A stack of four layers of electrons and holes

Fermions with the Coulomb interaction fill parallel planes, each with density 1/(πr_s²) and a neutralizing background in that plane, with no tunnelling. In Hartree units, we bound the ground-state energy per particle, ε, for d = 20, 50 and 80.

Layer | Height z | Charge | r_s | Flavours | Principal masses
1 | 0 | −1 | 50 | 6 | 2, 18
2 | d | −1 | 30 | 2 | 1
3 | 2d | 1 | 50 | 6 | 0.5
4 | 3d | 1 | 30 | 4 | 1

Bounds on ε are rounded outwards (lower ones down, upper ones up). Gaps and the trial's gain come from the printed numbers.

A layer with ν flavours has kinetic energy at least t = 1/(ν m r_s²), and its Fermi sea has the exchange energy −8/(3π√ν r_s), with m the masses' geometric mean and exchange reduced by the ellipse. From above, each layer is independently a sea, a polarized sea or a crystal (a polarized determinant of Gaussians on a triangular lattice). Let x be its share of the particles.

Layer | Share x | t | Exchange | Best state | Kinetic | Potential
1 | 9/68 | 0.00001111 | −0.00644 | crystal | 0.000692 | −0.02146
2 | 25/68 | 0.00055556 | −0.0200 | crystal | 0.00308 | −0.03426
3 | 9/68 | 0.00013333 | −0.00693 | crystal | 0.00189 | −0.02026
4 | 25/68 | 0.00027778 | −0.0141 | crystal | 0.00308 | −0.03426
So Σxt = 0.000325 and ε ≤ −0.0281.

From below (Onsager, Lieb–Narnhofer), smear each charge of layer i, and its background, over a ball of radius Rᵢ, and let zᵢⱼ be the layers' distances. By Newton's theorem that can only lower repulsion, and leaves attraction alone if Rᵢ + Rⱼ ≤ zᵢⱼ. The smeared energy is positive, once the self-energies 3x/(5R) are added. A sheet's potential is −2πn|z|, so unsmearing the backgrounds costs xᵢ⟨|zᵢⱼ + h − h′| − zᵢⱼ⟩/r_s,j² for each ordered pair of layers, h and h′ being heights in their balls. Within a layer that's 18xR/(35r_s²). For hollow shells 3/5 and 18/35 become 1/2 and 2/3.

d = 20 | 1 | 2 | 3 | 4
R | 32.1 | 12.1 | 7.9 | 27.9
R/r_s | 0.64 | 0.40 | 0.16 | 0.93
self-energy | 0.002474 | 0.018230 | 0.010052 | 0.007906
own background | 0.000874 | 0.002542 | 0.000215 | 0.005861
Opposite charges about touch for 1–3 (32.1 + 7.9 ≤ 40), 2–3 (12.1 + 7.9 ≤ 20), 1–4 (32.1 + 27.9 ≤ 60) and 2–4 (12.1 + 27.9 ≤ 40). The overlap 1–2 (32.1 + 12.1 > 20) costs 0.000350 and 3–4 (7.9 + 27.9 > 20) costs 0.000134. So ε ≥ 0.000325 − 0.038662 − 0.009492 − 0.000484, which certifies −0.0484.

d = 50 | 1 | 2 | 3 | 4
R | 48 | 26 | 24 | 32
R/r_s | 0.96 | 0.87 | 0.48 | 1.1
self-energy | 0.001654 | 0.008484 | 0.003309 | 0.006893
own background | 0.001307 | 0.005462 | 0.000653 | 0.006723
Opposite charges about touch for 2–3 (26 + 24 ≤ 50). The overlap 1–2 (48 + 26 > 50) costs 0.000044. The remaining overlap 3–4 costs less than 0.000001. So ε ≥ 0.000325 − 0.020340 − 0.014145 − 0.000045, which certifies −0.0343.

d = 80 | 1 | 2 | 3 | 4
R | 54 | 32 | 48 | 32
R/r_s | 1.1 | 1.1 | 0.96 | 1.1
self-energy | 0.001471 | 0.006893 | 0.001654 | 0.006893
own background | 0.001470 | 0.006723 | 0.001307 | 0.006723
Opposite charges about touch for 2–3 (32 + 48 ≤ 80). The overlap 1–2 costs less than 0.000001. So ε ≥ 0.000325 − 0.016911 − 0.016223 − 0.000001, which certifies −0.0329.

ε ≥ | d = 20 | d = 50 | d = 80
equal shells | −0.0559 (R = 10) | −0.0351 (R = 25) | −0.0348 (R = 29)
unequal shells | −0.0452 | −0.0347 | −0.0341
unequal balls | −0.0484 | −0.0343 | −0.0329
best gap/0.0284, the trial's gain over Σxt | 60% | 22% | 17%